Two equal rooms joined by two doors

The hard box 0 < x < 26, 0 < y < 12 has a thin hard wall at x = 13, open for 0 < y < 8 and 9 < y < 10. Bound the lowest levels of the continuum −∇².

Bounds, including those on the lowest level's shift, are rounded outwards (lower ones down, upper ones up). Gaps and the shift come from the printed numbers.

Without the wall, the first levels are 205π²/24336 = 0.08314 and 313π²/24336 = 0.126939. With the doors shut, the first is 313π²/24336 = 0.126939. At energy E, the mode sin qy with q = mπ/12 has κ = √(q² − E), and with unit value at the wall and zero at both ends, its slope drops there by D = 2κ coth 13κ.

Weinstein's method lowers the levels by relaxing ψ = 0 on the wall to the single condition ∫gψ dy = 0. Take g = 12 on (8, 8.25), 4 on (8.25, 8.75), 6 on (8.75, 9), 4 on (10, 10.25) and 1 on (10.25, 12), so that G = ∫g sin qy dy = [12 cos(8q) − 8 cos(33q/4) + 2 cos(35q/4) − 6 cos(9q) + 4 cos(10q) − 3 cos(41q/4) − cos(12q)]/q. At E = 0.1:

m | κ | D | G | G²/D ≤
1 | 0.17737i | −0.3207 | 6.093 | −115.7
2 | 0.41732 | 0.8347 | −7.689 | 70.9
3 | 0.7189 | 1.438 | 4.023 | 11.3
4 | 0.9983 | 1.997 | 1.434 | 1.1
5 | 1.270 | 2.540 | −4.058 | 6.5
6 | 1.5386 | 3.077 | 2.003 | 1.4
7 | 1.805 | 3.610 | 2.440 | 1.7
8 | 2.0704 | 4.141 | −5.094 | 6.3
9 | 2.335 | 4.670 | 3.622 | 2.9
10 | 2.599 | 5.198 | 0.598 | 0.1

The later terms add at most 13.4, for a total of at most −0.1. A negative total means that the constraint removes the one level below E, so λ₁ ≥ 0.1. From above, let ψ solve −∇²ψ = Eψ in each room. Across the doors it is piecewise linear, with 0 at the ends and 6 at 4, 3 at 7.5 and 1 at 9.5. Its transform is F = [33/14 sin(4q) + 36/7 sin(15q/2) − 6 sin(8q) − 2 sin(9q) + 4 sin(19q/2) − 2 sin(10q)]/q². At E = 0.102:

m | κ | D | F | F²D ≤
1 | 0.182924i | −0.3822 | 23.598 | −212.8
2 | 0.41492 | 0.8299 | 12.654 | 132.9
3 | 0.7175 | 1.435 | −2.735 | 10.8
4 | 0.9973 | 1.995 | −2.154 | 9.3
5 | 1.2694 | 2.539 | 0.630 | 1.1
6 | 1.538 | 3.076 | −1.138 | 4.0
7 | 1.8046 | 3.609 | 0.013 | 0.1
8 | 2.070 | 4.140 | 2.045 | 17.4
9 | 2.3344 | 4.669 | −1.026 | 5.0
10 | 2.5984 | 5.197 | −0.637 | 2.2

The later terms add at most 29.4, for a total of at most −0.6. This has the sign of ∫|∇ψ|² − Eψ², so λ₁ ≤ 0.102. With several functions of each kind the sums become matrices, whose negative eigenvalues count the levels. The first row below starts afresh, with a constant g on each piece of wall and a single hat function in each door, and later rows subdivide these, most finely near the wall's tips. Levels that the first row already fixes to within 0.05% are left out.

functions g, ψ | λ₁ | λ₃ | λ₅ | λ₁'s gap/shift | time
2, 2 | 0.0994 to 0.1063 | 0.2153 to 0.2239 | 0.3190 to 0.3285 | 26% | 0.1 s
8, 6 | 0.1001 to 0.1017 | 0.2162 to 0.2187 | 0.3200 to 0.3237 | 6.0% | 0.2 s
15, 14 | 0.10030 to 0.10057 | 0.2164 to 0.2169 | 0.3202 to 0.3208 | 1.0% | 0.2 s
32, 32 | 0.100372 to 0.100400 | 0.2164 to 0.2166 | 0.3203 to 0.3204 | 0.11% | 0.4 s

The shift of λ₁ from the shut room is 0.02653 to 0.02657, and the table divides by the first. This shift is also the splitting from the lowest odd state, since that ignores the doors.